Twelve spin-½ electrons on Haldane's sphere at 2l = 7 with V₀ and V₁ repulsion, total spin 0

N = 12 spin-½ electrons share the 8 orbitals of one Landau level on a sphere, a finite shell with l = 7/2. That is one flux quantum below the value 2l = (3/4) N − 1 of the singlet ν = 4/3 state. With n_m the number of pairs of angular momentum 2l − m (spin triplets for odd m, singlets otherwise), and Haldane's pseudopotentials V_m as coefficients,
H = n₀ + 0.5 n₁.
Bound the lowest energy E with total spin S = 0.

After allowing for any numerical error, bounds are rounded outwards (lower ones down, upper ones up), and the certificate's constant down. Gaps come from the printed numbers.

The 8 numbers n_m ≥ 0 sum to 66, of which S(S + 1)/2 + 3N(N − 2)/8 = 45 are triplets. Spread evenly over the pair states they give 19.19643, the mean energy of all 336 states with S = S_z = 0. The best S = 0 vector in 72 occupation states (30 ms) gives E ≤ 17.25001. Gaps to the upper bound are given as shares of the 1.94642 gained below that mean.

Minimizing ⟨H⟩ over mean n_m, under conditions that every state obeys, bounds E from below. The rank-k density multipole has the square G_k = 12 + 2 Σ R_k(m) n_m ≥ 0, where the 6j symbol in R_k(m) = 8(−1)^m{7/2 7/2 7−m; 7/2 7/2 k} makes it a polynomial in x = (7 − m)(8 − m)/31.5 − 1: R₁ = x, R₂ = (63 x² + 2 x − 21)/40. The spin density gives G′_k = 36 + 2 (Σ_triplet − 3 Σ_singlet) R_k n_m ≥ 0. The four holes form h_m = n_m − (1/2) w_m ≥ 0 pairs in a channel of w_m states, so n₀ ≥ 15/2, n₁ ≥ 39/2, n₂ ≥ 11/2 and so on.
With G₁ alone, the minimum 8.18181 has n₁ = 180/11, n₂ = 21 and n₃ = 315/11, where R₁ ≈ 0.333, −0.048, −0.365 and G₁ = 0.
With G₁ and G₂ alone, the minimum 15.00000 has n₁ = 30, n₂ = 21 and n₇ = 15, where R₂ ≈ −0.333, −0.524, 1.000 and G₁ = G₂ = 0.
With G₁, …, G₃ alone, the minimum 15.57692 has n₀ = 105/13, n₁ = 15, n₂ = 168/13, n₃ = 21 and n₇ = 9, where R₃ ≈ 0.212, −0.515, −0.013, 0.437, −1.000 and G₁ = G₂ = G₃ = 0.
With G₁, …, G₅ alone, the minimum 15.83986 has n₀ = 483/65, n₁ = 185/11, n₂ = 882/65, n₃ = 879/55, n₅ = 6.8 and n₇ = 5.4, where R₅ ≈ 0.016, −0.124, 0.363, −0.446, 0.524, −1.000 and G₁ = G₂ = G₃ = G₅ = 0.
Each row gives the bound, and the multipole that its minimum violates most (relative to its constant term), both from unrounded n_m.
conditions | E ≥ | gap | worst multipole | time
G_k, k ≤ 1 | 8.18181 | 466% | G₂ = −40 | <1 ms
G_k, k ≤ 2 | 15.00000 | 116% | G₃ = −49 | <1 ms
G_k, k ≤ 3 | 15.57692 | 86% | G₅ = −19 | <1 ms
G_k, k ≤ 4 | 15.57692 | 86% | G₅ = −19 | <1 ms
G_k, k ≤ 5 | 15.83986 | 72% | G₇ = −7.0 | <1 ms
G_k, k ≤ 6 | 15.83986 | 72% | G₇ = −7.0 | 1 ms
G_k, k ≤ 7 | 16.19370 | 54% | G′₅ = −9.9 | 1 ms
all G_k, G′_k | 16.62958 | 32% | all ≥ 0 | 2 ms
+ holes | 17.25000 | 0.00051% | all ≥ 0 | 4 ms

A rounded certificate for the full linear program subtracts
h₀ + 0.5 h₁
from H, leaving the constant 17.2500000 and pair energies ≥ 0.0000000. So E ≥ 0 + 17.2500000 ≥ 17.25000.

In all, 17.25000 ≤ E ≤ 17.25001.

The mean n_m at each optimum, and the structure factor from all the unrounded n_m (uncertified):
m | x | spread evenly | linear program | best trial
0 | 0.78 | 8.75 | 7.50 | 7.50
1 | 0.33 | 20.89 | 19.50 | 19.50
2 | −0.05 | 6.42 | 8.50 | 8.28
3 | −0.37 | 14.46 | 15.30 | 15.26
4 | −0.62 | 4.08 | 3.50 | 3.70
5 | −0.81 | 8.04 | 7.50 | 8.31
6 | −0.94 | 1.75 | 1.50 | 1.51
7 | −1.00 | 1.61 | 2.70 | 1.93
G_k/12 for k = 1, …, 7, linear program: 0, 0.17, 0.26, 0.79, 0.18, 0.50, 0.12.
Best trial: 0.00, 0.13, 0.39, 0.59, 0.37, 0.34, 0.19.

The same conditions, spin by spin:
S | E ≥ | E ≤
0 | 17.25000 | 17.25001
1 | 17.25000 | 17.56600
2 | 17.54545 | 17.84091
The ground state must have S = 0 or 1. A Zeeman term −B S_z forces S = 2 when B > 0.59091, and can't when 0 ≤ B < 0.14772.